Three charged spinless bosons on a sphere around a monopole

Three charged spinless bosons move on a continuous sphere of radius R = 1 bohr, pierced evenly by five flux quanta (all Landau levels, no Zeeman term). In units of R and ħ²/mR², and with kinetic momenta π, H = Σ½πᵢ² + ΣV over three pairs, with V = 1/r along the chord r. E is the lowest level with L = 5/2.

Bounds are rounded outwards (lower ones down, upper ones up). Gaps come from the printed numbers.

Shells l = 5/2, 7/2, 9/2, 11/2, … have energies 1.25, 4.75, 9.25, 14.75, … This symmetry first occurs in the configuration (5/2)³, and has 1, 3, 3, 2, 1, 5, 2, … multiplets at kinetic energies 3.75, 7.25, 10.75, 11.75, 14.25, 15.25, 17.25, … So r ≤ 2 gives E ≥ 3.75 + 3 × 0.5 = 5.25.

In Legendre polynomials 1/r = ΣPₖ and r = 4/3 − (4/5)P₁ − (4/21)P₂ − (4/45)P₃ − (4/77)P₄ − … By exchange symmetry and angular momentum J, that state and the first of some other symmetries have these numbers of pairs.
pair | J | ⟨1/r⟩ = ⟨P₀⟩ + ⟨P₁⟩ + … | ⟨r⟩ | L = 5/2 | L = 3/2 | L = 7/2 | L = 9/2
(5/2)², symmetric | 1 | 1 − 31/49 + 23/98 − 11/294 − 1/294 + … = 130/231 | 1800/1001 | 66/35 | 3/5 | 9/7 | 0
(5/2)², symmetric | 3 | 1 − 11/49 − 29/196 + 79/1764 + 19/1764 + … = 1105/1617 | 1.5366 | 11/90 | 12/5 | 2/3 | 13/6
(5/2)², symmetric | 5 | 1 + 25/49 + 25/196 + 25/1764 + 1/1764 + … = 4199/2541 | 0.89959 | 125/126 | 0 | 22/21 | 5/6
For L = 5/2, first order is 3.75 + 1 × (1.0612 + 0.0835 + 1.6394), so E ≤ 6.535. Bazley's V ≥ Π(ΠV⁻¹Π)⁻¹Π, with Π projecting on this configuration, puts 1/⟨r⟩ for ⟨1/r⟩, giving 3.75 + 1 × (1.0487 + 0.0795 + 1.1028) ≈ 5.981. The untouched levels start at 7.25, so E ≥ 5.981.

Projecting V + c on all products under a kinetic cut leaves the others above cut − 3c. For example 1/(V + 13.9) ≈ 0.0674 − 0.00382P₁ − 0.00333P₂ − 0.00296P₃ − … Against Rayleigh–Ritz there, relative to the Coulomb shift 2.56:
cut | multiplets | c | lower | upper | gap | time
10.75 | 4 | 1.4 | 6.184 | 6.368 | 7.2% | 30 ms
15.25 | 10 | 2.9 | 6.229 | 6.334 | 4.1% | 40 ms
23.25 | 27 | 5.6 | 6.257 | 6.316 | 2.3% | 0.12 s
33.25 | 59 | 8.9 | 6.270 | 6.310 | 1.6% | 0.51 s
48.25 | 122 | 13.9 | 6.278 | 6.308 | 1.2% | 2.0 s
At the last cut c = 0 would give 6.246. Altogether 6.278 ≤ E ≤ 6.308. In the trial state's main configurations, the projected (and trial) state has weight 0.965 (0.959) in (5/2)³, 0.031 (0.035) in (5/2)²(7/2) and 0.003 (0.003) in (5/2)(7/2)², and its pairs average P₁ ≈ −0.269 (−0.271), P₂ ≈ 0.109 (0.104) and P₃ ≈ −0.023 (−0.024).

The same method encloses those other symmetries' lowest levels.
symmetry | first in | first order | lowest level | against E
L = 3/2 | (5/2)³ | 3.75 + 1 × (0.3377 + 1.6401) ≈ 5.728 | [5.72012, 5.72026] | 0.55774 to 0.58788 below
L = 7/2 | (5/2)³ | 3.75 + 1 × (0.7236 + 0.4556 + 1.7312) ≈ 6.660 | [6.394, 6.432] | 0.086 to 0.154 above
L = 9/2 | (5/2)³ | 3.75 + 1 × (1.4806 + 1.3771) ≈ 6.608 | [6.360, 6.387] | 0.052 to 0.109 above